Two-photon Rabi model: lowest level of a sector

A doublet (σz = ±1, σ₊ = σ₋† = |↑⟩⟨↓|) couples to an untruncated oscillator a. In units of a's quantum,
H = a†a + 0.25σz + 0.25(a² + a†²)(σ₊ + σ₋).
Enclose the lowest energy E among the states that H connects to |0,↑⟩ (no quanta).

Bounds are rounded outwards (lower ones down, upper ones up). Gaps, misses and percentage errors come from the printed numbers.

a²σ₋ annihilates |0,↑⟩, and a†²σ₋ and a†²σ₊ alternately generate |0,↑⟩, |2,↓⟩, |4,↑⟩, |6,↓⟩, |8,↑⟩, …. In this chain d(n) = ⟨n|H|n⟩ and β(n) = ⟨n−1|H|n⟩², counting sites from 0.
|4j,↑⟩: d(2j) = 4j + 0.25, β(2j) = 0.0625(4j)(4j−1).
|4j+2,↓⟩: d(2j+1) = (4j+2) − 0.25 = 4j + 1.75, β(2j+1) = 0.0625(4j+2)(4j+1).
Thus d = 0.25, 1.75, 4.25, 5.75, 8.25, 9.75, 12.25, 13.75, … and β = 0, 0.125, 0.75, 1.875, 3.5, 5.625, 8.25, 11.375, ….

For any weight q > 0, a link can lower the energy by at most qψ(n)² + (β/q)ψ(n−1)², by a completed square. So H ≥ diag R, with R(n) = d(n) − q(n) − β(n+1)/q(n+1) and q(0) = 0. The weights q(2j) = 0.625(4j) and q(2j+1) = 0.625(4j+2) give
R(2j) = 4j + 0.25 − 0.625(4j) − 0.1(4j+1) = 1.1j + 0.15,
R(2j+1) = 4j + 1.75 − 0.625(4j+2) − 0.1(4j+3) = 1.1j + 0.2.
So R = 0.15, 0.2, 1.25, 1.3, 2.35, … and E ≥ R(0) = 0.15.

Now keep sites 0 to 3 exact. Beyond site 3, R(n) ≥ R(4) = 2.35 ≥ x = 0.1598, so there the pivots of H − x, eliminated inwards by p(n) = d(n) − x − β(n+1)/p(n+1), are at least q(n). From q(4) = 5, rounding down:
p(3): 5.5902 − 3.5/5 → 4.8902
p(2): 4.0902 − 1.875/4.8902 → 3.7067
p(1): 1.5902 − 0.75/3.7067 → 1.3878
p(0): 0.0902 − 0.125/1.3878 → 0.0001
All are positive, so E ≥ 0.1598. The state ψ = (200, −51, 12, −3) has Σψ² = 42754 and Σdψ² = 10000 + 4551.75 + 612 + 51.75 = 15215.5, and the links subtract 2(10200√0.125 + 612√0.75 + 36√1.875) ≥ 8371, so ⟨H⟩ ≤ (15215.5 − 8371)/42754 ≤ 0.1601.

The coupling lowers the level by S = d(0) − E ≈ 0.0900. Each row is a separate certificate, whose pivots keep more digits than the worked ones.
last site kept | lower (pivots) | upper (chain cut there) | gap/S | time
1 | 0.153 | 0.171 | 0.20 | 6 ms
2 | 0.1595 | 0.1611 | 0.018 | 4 ms
3 | 0.15992 | 0.16009 | 0.0019 | 4 ms
4 | 0.159978 | 0.159991 | 1.4e-4 | 3 ms
5 | 0.1599817 | 0.1599829 | 1.3e-5 | 3 ms
6 | 0.159982093 | 0.159982181 | 9.8e-7 | 4 ms

The bound 0.15 misses by 11% of S, of which 70% is ⟨R⟩ − R(0) and 30% the dropped squares. Uncertified, ⟨a†a⟩ ≈ 0.136 and ⟨σz⟩ ≈ 0.878.

Second-order perturbation theory about site 0 gives 0.25 − 0.125/1.5 ≈ 0.16667, which is too high by 7.4% of S. Fourth order adds (0.125/1.5²)(0.125/1.5 − 0.75/4) ≈ −0.00579, and the sum, 0.16088, is too high by 1.0% of S. Without the even links (rotating-wave approximation) the lowest level is in the pair |0,↑⟩, |2,↓⟩, at 1 − √(0.75² + 0.125) ≈ 0.1708, which is too high by 12% of S.

With the couplings scaled by λ, new round weights, and the miss and S taken from each row's upper bound:
λ | bound from the least R | E | its miss/S
0.25 | 0.24375 | [0.24476, 0.24477] | 20%
0.5 | 0.22500 | [0.22879, 0.22880] | 18%
1.5 | −0.0625 | [0.0193, 0.0194] | 36%